A Delsarte–Yudin test of the axes through a cyclic code of length 30 and dimension 8 over GF(2) as a ground state of 1/(r² + 1)² on ℝP²⁹

N = 128 undirected axes in ℝ³⁰ act as classical particles. Two at an angle θ have the distance r = sin θ. The energy E sums 1/(r² + 1)² over all 8128 pairs, and E₀ is its minimum. The candidate is the axes through the sequences of length 30 over GF(2) that obey the linear recurrence with characteristic polynomial z⁸ + z⁷ + z⁴ + z³ + z² + 1, with each symbol replaced by ±1 and the whole vector normalized.

Bounds are rounded outwards (lower ones down, upper ones up). Unlike other decimals, differences from a bound (also as percentages) use its printed value.

Words that differ in w places have the inner product 1 − (1/15)w. The code is linear, and listing it gives each word's partners as 18 at w = 10, 30 at w = 12, 15 at w = 14, 128 at w = 15, 15 at w = 16, 30 at w = 18, 18 at w = 20, 1 at w = 30. Opposite points share an axis, so the counts at ± each inner product are added and halved.

With t = cos²θ, a pair has f(t) = 1/(2 − t)². The zonal polynomials of ℝP²⁹ are P₁ = (30t − 1)/29, P₂ = (1088t² − 192t + 3)/899, P₃ = (15504t³ − 6120t² + 510t − 5)/9889, … Decimals are calculated from unrounded values, and then rounded.
t | partners n | f | P₁ | P₂ | P₃
0 | 64 | 1/4 | −1/29 | 3/899 | −5/9889
1/225 | 15 | 50625/201601 | −13/435 | 0.0024117 | −0.00028849
1/25 | 30 | 625/2401 | 1/145 | −1837/561875 | 0.00066743
1/9 | 18 | 81/289 | 7/87 | −397/72819 | −637/2403027
So E/N = ½ Σ n f = 16.31048. The candidate's structure factors S_k = 1 + Σ n P_k are S₁ = 0, S₂ = 1.0535, S₃ = 0.97857, so it's a 1-design. Any configuration's S_k are sums of squares, and for h = Σ c_k P_k,
2E/N = 128c₀ − h(1) + Σ n (f − h) + Σ_(k≥1) c_k S_k.
A bound needs h ≤ f and c₁, c₂, … ≥ 0.

Interpolating f at its own 0, 1/225, 1/225, 1/25, 1/25, 1/9, 1/9 gives Newton coefficients 1/4, 202275/806404, 0.1886158, 0.1289162, 0.08244887, 0.05280986, 0.03280782, and h = 0.2589849 + 0.2789154 P₁ + 0.2070085 P₂ + 0.1264307 P₃ + 0.06572024 P₄ + 0.02662735 P₅ + 0.006023575 P₆. It proves E₀/N ≥ 16.0901, and misses the candidate by (c₂S₂ + c₃S₃ + c₄S₄ + c₅S₅ + c₆S₆)/2 ≈ 0.220.

With S₁ = 0 the 127 partners have the mean t = 49/1905, so Jensen's inequality suggests a tangent nearby. At t = 1/30, f = 900/3481 and f′ = 54000/205379, so the tangent is h = 900/3481 + (52200/205379) P₁. The slack f − h = (900/205379)(t − 1/30)²(179 − 60t)/(2 − t)² is nonnegative on [0, 1). Hence E₀/N ≥ (128c₀ − h(1))/2 = (128 × 900/3481 − 105300/205379)/2, and
16.2906 ≤ E₀/N ≤ 16.3105.

These bounds differ by 0.0199, which is 15% of the 0.135 saved over random positions. Of the slack, 35.1% comes from t = 0, 6.2% from t = 1/225, 0.7% from t = 1/25 and 58.0% from t = 1/9. The candidate is not a ground state: numerical descent reaches a verified E/N ≤ 16.2930, which is below the candidate's E/N by 0.0175, or 88% of the gap. So 16.2906 ≤ E₀/N ≤ 16.2930.